Temple's bound by hand for the lowest S level of charges −3, −1, +6 with masses 3, 2, 27

Particles 1, 2 and 3 have charges −3, −1, +6 and masses 3, 2, 27, and move in continuous space. With ħ = 1,
H = p₁²/6 + p₂²/4 + p₃²/54 − 18/r₁ − 6/r₂ + 3/r₁₂,
where r₁ and r₂ are measured from particle 3 and p₃ = −p₁ − p₂.
The S sector has L = 0 and even parity. Its continuum starts at E∞ = −437.4, the 1s energy of the pair (1, 3), whose reduced mass is 2.7. Enclose its lowest level E₁ with a single exponential, relative to the binding energy B = E∞ − E₁.

Bounds are rounded outwards (lower ones down, upper ones up). Gaps and the final percentages come from the printed numbers.

Removing the recoil. Particle 3's kinetic energy and a share of particle 1's attraction form a hydrogenic problem, so p₃²/54 − 1.8/r₁ ≥ −27 × 1.8²/2. That leaves an atom with a fixed centre:
H ≥ H′ = p₁²/6 + p₂²/4 − 16.2/r₁ − 6/r₂ + 3/r₁₂ − 43.74

The next level. Removing the positive term 3/r₁₂ lowers the first levels to −473.4 (1s1s), −446.4 (1s2s), −441.4 (1s3s) and −439.65 (1s4s). On 1s1s, 1s2s and 1s3s, r₁₂ has the matrix D ≈ [0.12980, −0.045592, −0.019801; −0.045592, 0.50124, −0.15391; −0.019801, −0.15391, 1.1256], and by Cauchy–Schwarz 1/r₁₂ is at least the operator that is D⁻¹ on them and 0 elsewhere (Bazley's projection). Adding 3D⁻¹ to their energies gives [−449.322, 2.422, 0.755; 2.422, −439.909, 0.930; 0.755, 0.930, −438.594], with eigenvalues −449.932, −440.090 and −437.802. 1s4s and the higher states stay put, so, rounding down, E₂ ≥ −440.1. With no level in between, (H − E₁)(H + 440.1) ≥ 0, which is Temple's E₁ ≥ ⟨H⟩ − σ²/(−440.1 − ⟨H⟩) for a state with ⟨H⟩ < −440.1 and variance σ².

An uncorrelated function. Take φ = exp(−48.6r₁ − 2r₂), with θᵢ the angle at particle i:
Hφ/φ ≈ −438.4741 − 133/(27r₂) + 3/r₁₂ − 3.6 cos θ₃.
Here ⟨1/r₂⟩ = 2, ⟨1/r₁₂⟩ ≈ 1.9939 and ⟨cos θ₃⟩ = 0, so ⟨H⟩ ≈ −438.4741 − 9.8519 + 5.9817 = −442.3443, which rounds up to −442.344. Also ⟨1/r₁₂²⟩ ≈ 7.8670, ⟨1/r₂²⟩ = 8, ⟨1/(r₂r₁₂)⟩ ≈ 7.5319, ⟨cos² θ₃⟩ = 1/3 and ⟨cos θ₃/r₁₂⟩ ≈ 0.072926. The covariances of 1/r₂, 1/r₁₂ and cos θ₃ are
[4.000, 3.544, 0; 3.544, 3.891, 0.07293; 0, 0.07293, 0.3333].
Weighted by the coefficients in Hφ/φ, the diagonal gives 97.06 + 35.02 + 4.32 and the cross terms −106.32, so σ² ≈ 30.08. Subtracting 30.08/2.244 gives −455.75 ≤ E₁ ≤ −442.344.

A correlated function. Take φ = exp(−48.6r₁ − 1.5r₂ − 0.15r₁₂):
Hφ/φ ≈ −438.014 − 187/(36r₂) + 3.125/r₁₂ − 2.43 cos θ₁ − 0.1125 cos θ₂ − 2.7 cos θ₃.
Here ⟨1/r₂⟩ ≈ 1.650, ⟨1/r₁₂⟩ ≈ 1.647, ⟨cos θ₁⟩ ≈ 0.03080, ⟨cos θ₂⟩ ≈ 0.9979 and ⟨cos θ₃⟩ ≈ 0.003080, so ⟨H⟩ ≈ −438.014 − 8.571 + 5.147 − 0.075 − 0.112 − 0.008 = −441.633, which rounds up to −441.63. The covariances of 1/r₂, 1/r₁₂, cos θ₁, cos θ₂ and cos θ₃ are
[2.717, 2.463, 0.05068, −0.01333, −4.114e-5; 2.463, 2.673, −4.054e-4, −0.01314, 0.05068; 0.05068, −4.054e-4, 0.3332, −2.703e-4, −0.3321; −0.01333, −0.01314, −2.703e-4, 2.404e-4, −2.743e-4; −4.114e-5, 0.05068, −0.3321, −2.743e-4, 0.3334].
Weighted by the coefficients in Hφ/φ, the diagonal gives 73.3 + 26.1 + 2.0 + 0.000003 + 2.4 and the cross terms −83.9, so σ² ≈ 19.9. Subtracting 19.9/1.53 gives −454.64 ≤ E₁ ≤ −441.63.

For scale, a separate calculation with 111 Hylleraas terms gives −446.2414 ≤ E₁ ≤ −446.2354, whose upper end gives B ≈ 8.84. These are several choices of exp(−αr₁ − βr₂ + γr₁₂), some tuned on a coarse grid:
choice | α, β, γ | E₁ ≤ | σ² | E₁ ≥ | gap/B
hydrogenic | 48.6, 11.1724…, 0 | −439.52 | 798 | none, as ⟨H⟩ > −440.1 | –
tuned for ⟨H⟩ at γ = 0 | 48.6, 6, 0 | −446.144 | 142.15 | −469.67 | 2.7
tuned for Temple at γ = 0 | 48.6, 2, 0 | −442.344 | 30.08 | −455.75 | 1.5
tuned for ⟨H⟩ | 48.6, 6, −0.05 | −446.145 | 143.4 | −469.87 | 2.7
tuned for Temple | 48.6, 1.5, −0.15 | −441.63 | 19.9 | −454.64 | 1.5
exact cusps | 48.6, 11.1724…, 3.6 | −442.51 | 1926 | −1242 | 90

One more term, ψ = (1 + t f) exp(−48.6r₁ − 1.5r₂ − 0.15r₁₂), with t chosen for the lower bound:
f | t | E₁ ≤ | σ² | E₁ ≥ | gap/B
r₂² | −0.11 | −442.0418 | 23.589 | −454.19 | 1.4
The table leaves out f = r₁₂, r₁₂², r₁r₂ cos θ₃, (r₁ − r₂)², r₁r₂, r₁, r₂ and (r₁₂ − r₂), each of which removes under 3% of the lower bound's error. For f = r₂², in Lehmann's form, E₁ ≥ −440.1 + ‖(H + 440.1)ψ‖²/⟨ψ|H + 440.1|ψ⟩ ≈ −440.1 − (22.27 + 5.993t + 10.22t²)/(1.532 − 0.4960t − 3.636t²), which at t = −0.11 is at least −454.19.

Measured from −446.2354, that function's upper bound is 47% of B higher and its lower bound 90% lower, against 310% without repulsion. Bazley's small matrix itself gives E₁ ≥ −449.94, which is 42% lower, and so beats every Temple bound from these one- and two-term functions.